# Decoupling the two spins with squares of Cholesky vectors: one C=O bond of maleic anhydride

Maleic anhydride (C₄H₂O₃, SMILES O=C1C=CC(=O)O1, with its heavy atoms numbered from the left). Bond lengths in Å: O1–C2 1.19. We keep 4 electrons in 4 localized RHF/6-31G orbitals, and freeze the other 46. Filled in the mean field: 1 = σ(O1–C2), 2 = π(O1–C2). Empty: 3 = π*(O1–C2), 4 = σ*(O1–C2). The exchange integrals (pq|pq) listed below are rounded up, to keep the repulsion positive.

H = Σ h_pq E_pq + ½ Σ (pq|rs) (E_pq E_rs − δ_qr E_ps), where E_pq = a†_p↑ a_q↑ + a†_p↓ a_q↓. It is defined by these rounded integrals, in units of 5 millihartree, with h_pq = h_qp and (pq|rs) = (qp|rs) = (rs|pq). Any others are zero.
h11 = −688, h22 = −470, h33 = −360, h44 = −337, h14 = −49, h23 = −44
(11|11) = 182, (11|22) = 127, (11|33) = 115, (11|44) = 155, (22|22) = 116, (22|33) = 103, (22|44) = 117, (33|33) = 109, (33|44) = 113, (44|44) = 144
(12|12) = 16, (13|13) = 6, (14|14) = 36, (23|23) = 31, (24|24) = 7, (34|34) = 9
(11|14) = 18, (11|23) = 13, (22|14) = 16, (22|23) = 19, (33|14) = −1, (33|23) = −2, (44|14) = 12, (44|23) = 8
(12|13) = 1, (12|24) = 2, (12|34) = 10, (13|24) = 6, (13|34) = −1, (14|23) = 25, (24|34) = −1

Proved bounds are rounded outwards, and the gaps between them come from the printed numbers. Means, estimates and other approximate numbers below are rounded one at a time, so a list of them can miss its exact total in the last digit, and one that shows as zero may just be small. The bounds and gains that are used to compare choices come from unrounded coefficients, so a proof with rounded ones can differ from them. Choices that are combined are tuned again together, so their gains do not simply add.

The aim is to bound the lowest energy E of 4 electrons from below. Every level has a state with two electrons of each spin. One spin then has 6 states, against 36 for both together. So the plan is to pay for the repulsion between opposite spins with squares, and to solve what is left for each spin exactly.

## A trial state

H is small enough to diagonalize numerically, so we use the ground state and its energy to choose a short trial state, allowing up to seven configurations and 26 determinants in all. For an upper bound, mix these configurations, where |2↑↓0⟩ means a†_1↑ a†_1↓ a†_2↑ a†_3↓ acting on the vacuum, and so on:
φ1 = |2200⟩
φ2 = |2020⟩
φ3 = |↑↑↓↓⟩ − 2|↑↓↑↓⟩ + |↑↓↓↑⟩ + |↓↑↑↓⟩ − 2|↓↑↓↑⟩ + |↓↓↑↑⟩
φ4 = |0202⟩
φ5 = |2↑↓0⟩ − |2↓↑0⟩
φ6 = |0022⟩
φ7 = |2002⟩
The determinant |2200⟩ has the energy −2·688 − 2·470 + 182 + 116 + 4·127 − 2·16 = −1542. By the Slater–Condon rules, the lower triangle of ⟨φi|H + 1542|φj⟩ is
φ1: 0
φ2: 31, 185
φ3: 150, 90, 5400
φ4: 36, 0, 90, 642
φ5: 0, −42, −108, 0, 228
φ6: 0, 36, 150, 31, 0, 835
φ7: 7, 9, −60, 16, −2, 6, 366
Take ψ = 200 φ1 − 31 φ2 − 5 φ3 − 10 φ4 − 7 φ5 + 3 φ6 − 3 φ7. Then ⟨ψ|H + 1542|ψ⟩ = −439136 and ⟨ψ|ψ⟩ = 41477, so E ≤ −1542 − 439136/41477 ≤ −1552.58.

## The repulsion between the spins

For one spin, let δn1 be the occupation of orbital 1 less its value in φ1, let T12 = a†_1 a_2 + a†_2 a_1, and so on, and let X_pq be δn_p for p = q and T_pq for p < q. Then
H = −552 + H↑ + H↓ + C, with C = Σ (pq|rs) X_pq↑ X_rs↓.
Here H↑ has all the terms that act only on up electrons, along with the mean field of the down electrons in φ1, and likewise H↓. Eliminate δn4, since the δn add up to zero, and factorize C by Cholesky's method, each time taking the largest remaining diagonal element among the T that excite φ1. With the vectors rounded, and their weights lowered to keep the rest positive,
C = 35.8 L1↑ L1↓ + 13.8 L2↑ L2↓ + 6.9 L3↑ L3↓ + 0.8 L4↑ L4↓ + C′
L1 = T14 + 0.17 δn1 + 0.11 δn2 − 0.36 δn3 + 0.69 T23
L2 = T23 + 0.06 δn1 + 0.59 δn2 − 0.08 δn3 + 0.02 T14
L3 = T24 + 0.29 T12 + 0.86 T13 − 0.14 T34
L4 = T13 − 0.8 T12 + 0.07 T24 − 0.19 T34
Exact elimination shows that the matrix of C′ is positive too, so C′ is a sum of more such terms.

## The plain squares

The square (L↑ + L↓)² shows that L↑ L↓ ≥ −½ L↑² − ½ L↓². Using this for every term cancels the repulsion within each spin too, and leaves each spin the one-electron operator
F = −535 − 190 δn1 − 69 δn2 − 1.5 δn3 + 109 δn4 + 3.5 T14 + 11.5 T23
Its lowest eigenvalue, rounded down and checked in exact arithmetic, gives Onsager's bound, E ≥ −552 − 2·536.95 = −1625.9, which is about 73.32 below the upper bound. In φ1, each T_ia from a filled to an empty orbital has ⟨T_ia²⟩ = 1, so these squares have the mean Σ (ia|ia) = 6 + 36 + 31 + 7 = 80.

## Squares that nearly vanish

Let A be the anti-Hermitian partner of L, with a†_i a_a − a†_a a_i in place of each such T_ia, and no other terms. Then L + A annihilates φ1. For any w > 0 and any y,
w |L↑ + y A↑ + L↓/4w|² = ½ L↑ L↓ + w |L↑ + y A↑|² + L↓²/16w,
where |B|² = B†B, and the same square with the spins exchanged pays for the other half. The plain square has w = ¼ and y = 0. With y near 1, a larger w lowers φ1 less, but lowers the state that L excites more. Suppose that L has the weight K, and that the state excited by its first T lies Δ above φ1 in F. If nothing else mattered, the best values would be w = √(Δ² + K²)/4K and y = Δ/√(Δ² + K²), and would raise the bound by K + Δ − √(Δ² + K²).

That estimate takes each vector alone, and ignores all other states and terms. The last column is what each really adds to those above it, with every w and y tuned (computed, not proved).

| vector | K | Δ | estimated w | estimated gain | computed gain |
| --- | --- | --- | --- | --- | --- |
| L1 | 35.8 | 299 | 2.1 | 33.66 | 39.59 |
| L2 | 13.8 | 67.5 | 1.2 | 12.40 | 8.45 |
| L3 | 6.9 | 178 | 6.5 | 6.77 | 12.56 |
| L4 | 0.8 | 188.5 | 58.9 | 0.80 | 0.26 |

Treat L1, L2 and L3, and keep the plain squares for the rest. Each spin is then left with the matrix F − Σ K (w |L + y A|² + L²/16w − ½ L²). Rounding can spoil the best w and y, so for a proof we tune them three times, with different safety margins, and keep the best rounded set.
Tuning gives (w, y) = (0.5, 0.91) for L1, (w, y) = (0.36, 0.91) for L2 and (w, y) = (2.8, 1.16) for L3. With one spin's occupations written in a row, the diagonal elements of its matrix are then about
1100: −506.1, 1010: −495.4, 0110: −410.9, 1001: −443.6, 0101: −278.9, 0011: −411.9
Its lowest eigenvector has a weight of about 0.91 on the mean field, and its lowest eigenvalue is at least −506.76. So E ≥ −552 − 2·506.76 = −1565.52.

The lower bound is at most 12.94 below the upper bound. Evaluating each nonnegative part in ψ shows where that slack lies.

| part | slack |
| --- | --- |
| the squares for L1 | 4.58 |
| the squares for L2 | 2.13 |
| the squares for L3 | 1.00 |
| the plain squares for the rest of C | 1.96 |
| each spin's matrix, above its lowest eigenvalue | 3.26 |
| rounding of the total and of the rows above | 0.01 |

## Recentring

Each spin can now move away from the mean field without paying for the repulsion between the two spins' displacements. To make it pay, measure each X from a new centre x. Then
C = Σ (pq|rs) [(X↑ − x)_pq (X↓ − x)_rs + x_pq (X↑ + X↓ − x)_rs].
Treat the first term as before, with the same A, and give each spin its own linear term and half of the constant. The best centres are the means of the X in the lowest state, or mixture of states, that results.

In the present eigenvector, the largest means are about −0.08 for δn2, 0.08 for δn3 and −0.56 for T23. With every vector treated, and the centres tuned to suit, going back to the plain square would lose about 0.49 for L4 (computed, not proved). So treat L4 too. For that choice, a numerical search leads to the centres −0.09 for δn2, 0.09 for δn3, 0.03 for T14 and −0.01 for T23.
Tuning gives (w, y) = (0.58, 0.89) for L1, (w, y) = (0.42, 0.87) for L2, (w, y) = (2.2, 1.09) for L3 and (w, y) = (0.9, 0.9) for L4. With one spin's occupations written in a row, the diagonal elements of its matrix are then about
1100: −504.2, 1010: −498.3, 0110: −393.2, 1001: −417.7, 0101: −285.4, 0011: −383.8
Its lowest eigenvector has a weight of about 1.00 on the mean field, and its lowest eigenvalue is at least −504.33. So E ≥ −552 − 2·504.33 = −1560.66.

The lower bound is at most 8.08 below the upper bound. Evaluating each nonnegative part in ψ shows where that slack lies.

| part | slack |
| --- | --- |
| the squares for L1 | 3.42 |
| the squares for L2 | 1.52 |
| the squares for L3 | 0.40 |
| the squares for L4 | 0.14 |
| the plain squares for the rest of C | 1.23 |
| each spin's matrix, above its lowest eigenvalue | 1.37 |

## Result

So −1560.66 ≤ E ≤ −1552.58 is proved for this Hamiltonian. The window is 8.08 wide (about 40 millihartree), against the 10.58 by which the upper bound lies below the mean-field determinant. Diagonalizing in floating point gives E ≈ −1552.77, which isn't part of the proof.

# The same method for 2 electrons in 4 orbitals of CrO(CN)₃⁺ with its Cr–O bond stretched to 3.00 Å

CrO(CN)₃⁺, tetrahedral at the metal, with its Cr–O bond stretched from 1.59 to 3.00 Å. Bond lengths in Å: Cr–C5 1.97. We keep 2 electrons in 4 delocalized RHF/6-31G orbitals, named by their main parts, and freeze the other 68. Filled in the mean field: 1 = σ(Cr–C5). Empty: 2 = σ*(Cr–C5) + d(Cr), 3 = d′(Cr), 4 = σ*(Cr–C5) − d(Cr). The exchange integrals (pq|pq) listed below are rounded up, to keep the repulsion positive.

H = Σ h_pq E_pq + ½ Σ (pq|rs) (E_pq E_rs − δ_qr E_ps), where E_pq = a†_p↑ a_q↑ + a†_p↓ a_q↓. It is defined by these rounded integrals, in millihartree, with h_pq = h_qp and (pq|rs) = (qp|rs) = (rs|pq). Any others are zero.
h11 = −1506, h22 = −1046, h33 = −1048, h44 = −1043, h12 = 59, h14 = 35, h23 = 6, h24 = 13, h34 = 5
(11|11) = 575, (11|22) = 412, (11|33) = 397, (11|44) = 418, (22|22) = 575, (22|33) = 592, (22|44) = 578, (33|33) = 723, (33|44) = 644, (44|44) = 671
(12|12) = 71, (13|13) = 6, (14|14) = 42, (23|23) = 22, (24|24) = 30, (34|34) = 26
(11|12) = −59, (11|14) = −35, (11|23) = −3, (11|24) = 16, (11|34) = −3, (22|12) = 81, (22|13) = −1, (22|14) = 50, (22|24) = −34, (33|12) = 103, (33|13) = −4, (33|14) = 82, (33|24) = −36, (44|12) = 85, (44|13) = −1, (44|14) = 75, (44|24) = −43
(12|13) = −1, (12|14) = 45, (12|23) = 1, (12|24) = −19, (13|14) = −2, (13|23) = 5, (13|34) = 5, (14|23) = −1, (14|24) = −8, (14|34) = 1, (23|34) = −7

The aim is to bound the lowest energy E of 2 electrons from below. Every level has a state with one electron of each spin. One spin then has 4 states, against 16 for both together.

## A trial state

H is small enough to diagonalize numerically, so we use the ground state and its energy to choose a short trial state, allowing up to seven configurations and 26 determinants in all. For an upper bound, mix these configurations, where |0↑0↓⟩ means a†_2↑ a†_4↓ acting on the vacuum, and so on:
φ1 = |2000⟩
φ2 = |0200⟩
φ3 = |0↑0↓⟩ − |0↓0↑⟩
φ4 = |0002⟩
φ5 = |↑↓00⟩ − |↓↑00⟩
The determinant |2000⟩ has the energy −2·1506 + 575 = −2437. By the Slater–Condon rules, the lower triangle of ⟨φi|H + 2437|φj⟩ is
φ1: 0
φ2: 71, 920
φ3: 90, −42, 1912
φ4: 42, 30, −60, 1022
φ5: 0, 280, 132, −16, 736
Take ψ = 100 φ1 − 9 φ2 − 5 φ3 − 4 φ4 + 4 φ5. Then ⟨ψ|H + 2437|ψ⟩ = −129900 and ⟨ψ|ψ⟩ = 10179, so E ≤ −2437 − 129900/10179 ≤ −2449.7.

## The repulsion between the spins

For one spin, let δn1 be the occupation of orbital 1 less its value in φ1, let T12 = a†_1 a_2 + a†_2 a_1, and so on, and let X_pq be δn_p for p = q and T_pq for p < q. Then
H = −575 + H↑ + H↓ + C, with C = Σ (pq|rs) X_pq↑ X_rs↓.
Eliminate δn4, since the δn add up to zero, and factorize C by Cholesky's method, each time taking the largest remaining diagonal element among the T that excite φ1. With the vectors rounded, and their weights lowered to keep the rest positive,
C = 70 L1↑ L1↓ + 14 L2↑ L2↓ + 5 L3↑ L3↓ + C′
L1 = T12 − 2.03 δn1 − 0.06 δn2 + 0.25 δn3 − 0.01 T13 + 0.63 T14 + 0.01 T23 − 0.27 T24
L2 = T14 − 1.44 δn1 − 1.57 δn2 − 0.28 δn3 + 0.06 T12 − 0.11 T13 − 0.1 T23 + 0.27 T24 + 0.07 T34
L3 = T13 − 0.45 δn1 − 0.42 δn2 − 0.56 δn3 − 0.04 T12 + 0.83 T23 + 0.04 T24 + 0.88 T34
Exact elimination shows that the matrix of C′ is positive too, so C′ is a sum of more such terms.

## The plain squares

The square (L↑ + L↓)² shows that L↑ L↓ ≥ −½ L↑² − ½ L↓². Using this for every term cancels the repulsion within each spin too, and leaves each spin the one-electron operator
F = −990.5 − 703 δn1 − 571 δn2 − 642.5 δn3 − 591.5 δn4 − 68.5 T12 + T13 − 48 T14 + 0.5 T23 + 64.5 T24
Its lowest eigenvalue, rounded down and checked in exact arithmetic, gives Onsager's bound, E ≥ −575 − 2·1022.9 = −2620.8, which is about 171.1 below the upper bound. In φ1, each T_ia from a filled to an empty orbital has ⟨T_ia²⟩ = 1, so these squares have the mean Σ (ia|ia) = 71 + 6 + 42 = 119.

## Squares that nearly vanish

The last column is what each really adds to those above it, with every w and y tuned (computed, not proved).

| vector | K | Δ | estimated w | estimated gain | computed gain |
| --- | --- | --- | --- | --- | --- |
| L1 | 70 | 132 | 0.5 | 52.6 | 84.2 |
| L2 | 14 | 111.5 | 2.0 | 13.1 | 13.2 |
| L3 | 5 | 60.5 | 3.0 | 4.8 | 7.6 |

Treat L1, L2 and L3, and keep the plain squares for the rest.
Tuning gives (w, y) = (0.32, 1.1) for L1, (w, y) = (0.6, 1.31) for L2 and (w, y) = (0.67, 1.56) for L3. With one spin's occupations written in a row, the diagonal elements of its matrix are then about
1000: −955, 0100: −942, 0010: −962, 0001: −961
Its lowest eigenvector has a weight of about 0.66 on the mean field, and its lowest eigenvalue is at least −970.4. So E ≥ −575 − 2·970.4 = −2515.8.

The lower bound is at most 66.1 below the upper bound.

| part | slack |
| --- | --- |
| the squares for L1 | 27.2 |
| the squares for L2 | 4.0 |
| the squares for L3 | 3.0 |
| the plain squares for the rest of C | 3.7 |
| each spin's matrix, above its lowest eigenvalue | 28.1 |
| rounding of the total and of the rows above | 0.1 |

## Recentring

Each spin can now move away from the mean field without paying for the repulsion between the two spins' displacements. To make it pay, measure each X from a new centre x.

In the present eigenvector, the largest means are about −0.34 for δn1, 0.87 for T12 and −0.31 for T13. A numerical search leads to the centres −0.06 for δn1, 0.03 for δn2, 0.01 for δn3, 0.02 for δn4, 0.06 for T12, 0.04 for T13, −0.02 for T14, −0.03 for T23, 0.04 for T24 and −0.02 for T34.
Tuning gives (w, y) = (0.51, 0.88) for L1, (w, y) = (0.73, 0.9) for L2 and (w, y) = (0.85, 0.93) for L3. With one spin's occupations written in a row, the diagonal elements of its matrix are then about
1000: −949, 0100: −945, 0010: −939, 0001: −944
Its lowest eigenvector has a weight of about 0.97 on the mean field, and its lowest eigenvalue is at least −948.7. So E ≥ −575 − 2·948.7 = −2472.4.

The lower bound is at most 22.7 below the upper bound.

| part | slack |
| --- | --- |
| the squares for L1 | 15.3 |
| the squares for L2 | 2.2 |
| the squares for L3 | 1.0 |
| the plain squares for the rest of C | 3.8 |
| each spin's matrix, above its lowest eigenvalue | 0.3 |
| rounding of the total and of the rows above | 0.1 |

## Result

So −2472.4 ≤ E ≤ −2449.7 is proved for this Hamiltonian. The window is 22.7 millihartree wide, against the 12.7 by which the upper bound lies below the mean-field determinant. Diagonalizing in floating point gives E ≈ −2450.1, which isn't part of the proof.

# The same method for two C–S σ bonds and one lone pair of the molecule CSC(C)O

The molecule C₃H₈OS (SMILES CSC(C)O, with its heavy atoms numbered from the left). Bond lengths in Å: C1–S 1.81; S–C3 1.86. We keep 6 electrons in 5 localized RHF/6-31G orbitals, and freeze the other 44. Filled in the mean field: 1 = σ(C1–S), 2 = σ(S–C3), 3 = p(S). Empty: 4 = σ*(S–C3), 5 = σ*(C1–S). The exchange integrals (pq|pq) listed below are rounded up, to keep the repulsion positive.

H = Σ h_pq E_pq + ½ Σ (pq|rs) (E_pq E_rs − δ_qr E_ps), where E_pq = a†_p↑ a_q↑ + a†_p↓ a_q↓. It is defined by these rounded integrals, in millihartree, with h_pq = h_qp and (pq|rs) = (qp|rs) = (rs|pq). Any others are zero.
h11 = −2683, h22 = −2685, h33 = −2320, h44 = −1912, h55 = −1917, h12 = −151, h13 = 1, h14 = −52, h15 = 233, h23 = 14, h24 = −217, h25 = 46, h34 = −3, h35 = −1, h45 = 11
(11|11) = 582, (11|22) = 346, (11|33) = 383, (11|44) = 327, (11|55) = 515, (22|22) = 583, (22|33) = 385, (22|44) = 512, (22|55) = 331, (33|33) = 465, (33|44) = 360, (33|55) = 365, (44|44) = 498, (44|55) = 315, (55|55) = 502
(12|12) = 16, (13|13) = 25, (14|14) = 14, (15|15) = 131, (23|23) = 26, (24|24) = 132, (25|25) = 14, (34|34) = 18, (35|35) = 19, (45|45) = 14
(11|12) = 19, (11|14) = 6, (11|15) = 29, (11|23) = −1, (11|24) = 67, (11|25) = −23, (11|45) = −12, (22|12) = 18, (22|13) = −1, (22|14) = 25, (22|15) = −68, (22|23) = −4, (22|24) = −37, (22|25) = −5, (22|34) = 1, (22|45) = −12, (33|12) = 11, (33|14) = 4, (33|15) = −79, (33|23) = −1, (33|24) = 75, (33|25) = −3, (33|34) = 1, (33|45) = 3, (44|12) = 8, (44|14) = 17, (44|15) = −62, (44|23) = −3, (44|24) = −56, (44|34) = 1, (44|45) = −6, (55|12) = 9, (55|15) = 45, (55|23) = −1, (55|24) = 64, (55|25) = −15, (55|45) = −6
(12|14) = 12, (12|15) = −6, (12|24) = 7, (12|25) = −13, (12|45) = −12, (13|23) = 9, (13|34) = 6, (13|35) = −19, (14|15) = −5, (14|24) = −7, (14|25) = −10, (14|45) = −12, (15|24) = −27, (15|25) = −6, (15|45) = −7, (23|24) = 1, (23|34) = 19, (23|35) = −5, (24|25) = −5, (24|45) = 7, (25|45) = 12, (34|35) = −3

The aim is to bound the lowest energy E of 6 electrons from below. Every level has a state with three electrons of each spin. One spin then has 10 states, against 100 for both together.

## A trial state

H is small enough to diagonalize numerically, so we use the ground state and its energy to choose a short trial state, allowing up to seven configurations and 26 determinants in all. For an upper bound, mix these configurations, where |↑↓220⟩ means a†_1↑ a†_2↓ a†_3↑ a†_3↓ a†_4↑ a†_4↓ acting on the vacuum, and so on:
φ1 = |22200⟩
φ2 = |20220⟩
φ3 = |02202⟩
φ4 = |↑↑2↓↓⟩ − 2|↑↓2↑↓⟩ + |↑↓2↓↑⟩ + |↓↑2↑↓⟩ − 2|↓↑2↓↑⟩ + |↓↓2↑↑⟩
φ5 = |↑↓220⟩ − |↓↑220⟩
φ6 = |↑↓202⟩ − |↓↑202⟩
φ7 = |22002⟩
The determinant |22200⟩ has the energy −2·2683 − 2·2685 − 2·2320 + 582 + 583 + 465 + 4·346 + 4·383 + 4·385 − 2·16 − 2·25 − 2·26 = −9424. By the Slater–Condon rules, the lower triangle of ⟨φi|H + 9424|φj⟩ is
φ1: 0
φ2: 132, 1305
φ3: 131, 0, 1336
φ4: −162, −90, −90, 16974
φ5: 14, −192, 0, 30, 2676
φ6: 12, 0, −192, 30, 28, 2730
φ7: 19, 0, 25, 0, 0, −18, 967
Take ψ = 100 φ1 − 10 φ2 − 10 φ3 + φ4 − φ5 − φ6 − 2 φ7. Then ⟨ψ|H + 9424|ψ⟩ = −284068 and ⟨ψ|ψ⟩ = 10220, so E ≤ −9424 − 284068/10220 ≤ −9451.7.

## The repulsion between the spins

For one spin, let δn1 be the occupation of orbital 1 less its value in φ1, let T12 = a†_1 a_2 + a†_2 a_1, and so on, and let X_pq be δn_p for p = q and T_pq for p < q. Then
H = −3858 + H↑ + H↓ + C, with C = Σ (pq|rs) X_pq↑ X_rs↓.
Eliminate δn5, since the δn add up to zero, and factorize C by Cholesky's method, each time taking the largest remaining diagonal element among the T that excite φ1. With the vectors rounded, and their weights lowered to keep the rest positive,
C = 131 L1↑ L1↓ + 124 L2↑ L2↓ + 18 L3↑ L3↓ + 17 L4↑ L4↓ + 13 L5↑ L5↓ + 4 L6↑ L6↓ + C′
L1 = T24 + 0.02 δn1 − 0.77 δn2 + 0.08 δn3 − 0.91 δn4 + 0.05 T12 − 0.05 T14 − 0.2 T15 + 0.01 T23 − 0.04 T25 + 0.05 T45
L2 = T15 − 0.12 δn1 − 1.06 δn2 − 0.97 δn3 − 1.04 δn4 − 0.04 T12 − 0.05 T14 − 0.01 T24 − 0.06 T25 − 0.05 T45
L3 = T35 − T13 − 0.26 T23 − 0.16 T34
L4 = T34 + 0.06 δn2 + 0.06 δn3 + 0.06 δn4 + 0.18 T13 + 1.04 T23 − 0.01 T35
L5 = T14 + 0.4 δn1 + δn2 − 0.11 δn3 + 0.34 δn4 + 0.9 T12 − 0.01 T15 − 0.04 T24 − 0.8 T25 − 0.9 T45
L6 = T25 − 0.92 δn1 + 1.69 δn2 + 0.81 δn3 + 1.2 δn4 − 0.73 T12 − 0.05 T14 + 0.06 T15 + 0.01 T23 − 0.05 T24 + 0.5 T45
Exact elimination shows that the matrix of C′ is positive too, so C′ is a sum of more such terms.

## The plain squares

The square (L↑ + L↓)² shows that L↑ L↓ ≥ −½ L↑² − ½ L↓². Using this for every term cancels the repulsion within each spin too, and leaves each spin the one-electron operator
F = −2947 − 445 δn1 − 442.5 δn2 − 130.5 δn3 + 148 δn4 + 165 δn5 − 71.5 T12 − T13 + 3.5 T14 − 18 T15 + 4.5 T23 + 18 T24 − 4 T25 − 0.5 T34 − T35 − 18.5 T45
Its lowest eigenvalue, rounded down and checked in exact arithmetic, gives Onsager's bound, E ≥ −3858 − 2·2948.1 = −9754.2, which is about 302.5 below the upper bound. In φ1, each T_ia from a filled to an empty orbital has ⟨T_ia²⟩ = 1, so these squares have the mean Σ (ia|ia) = 14 + 131 + 132 + 14 + 18 + 19 = 328.

## Squares that nearly vanish

The last column is what each really adds to those above it, with every w and y tuned (computed, not proved).

| vector | K | Δ | estimated w | estimated gain | computed gain |
| --- | --- | --- | --- | --- | --- |
| L1 | 131 | 590.5 | 1.2 | 116.6 | 115.2 |
| L2 | 124 | 610 | 1.3 | 111.5 | 102.9 |
| L3 | 18 | 295.5 | 4.1 | 17.5 | 20.4 |
| L4 | 17 | 278.5 | 4.1 | 16.5 | 17.0 |
| L5 | 13 | 593 | 11.4 | 12.9 | 17.7 |
| L6 | 4 | 607.5 | 38.0 | 4.0 | 3.7 |

Treat L1, L2, L3, L4, L5 and L6, and keep the plain squares for the rest.
Tuning gives (w, y) = (0.87, 0.94) for L1, (w, y) = (0.9, 0.97) for L2, (w, y) = (0.97, 1.04) for L3, (w, y) = (0.89, 1.03) for L4, (w, y) = (0.98, 1.04) for L5 and (w, y) = (1.02, 1.06) for L6. With one spin's occupations written in a row, the lowest diagonal elements of its matrix are then about
11100: −2809, 11010: −2748, 10110: −2694, 11001: −2737, 01101: −2696, 10011: −2686, 01011: −2704, 00111: −2641
Its lowest eigenvector has a weight of about 0.98 on the mean field, and its lowest eigenvalue is at least −2809.7. So E ≥ −3858 − 2·2809.7 = −9477.4.

The lower bound is at most 25.7 below the upper bound.

| part | slack |
| --- | --- |
| the squares for L1 | 2.4 |
| the squares for L2 | 2.4 |
| the squares for L3 | 2.2 |
| the squares for L4 | 2.8 |
| the squares for L5 | 3.0 |
| the squares for L6 | 0.7 |
| the plain squares for the rest of C | 7.3 |
| each spin's matrix, above its lowest eigenvalue | 4.8 |
| rounding of the total and of the rows above | 0.1 |

We also tried measuring each X in the squares from a new centre, found by a numerical search. A proof with the new centres raises the bound by only about 1.0, so keep the simpler one.

## Result

So −9477.4 ≤ E ≤ −9451.7 is proved for this Hamiltonian. The window is 25.7 millihartree wide, against the 27.7 by which the upper bound lies below the mean-field determinant. Diagonalizing in floating point gives E ≈ −9452.7, which isn't part of the proof.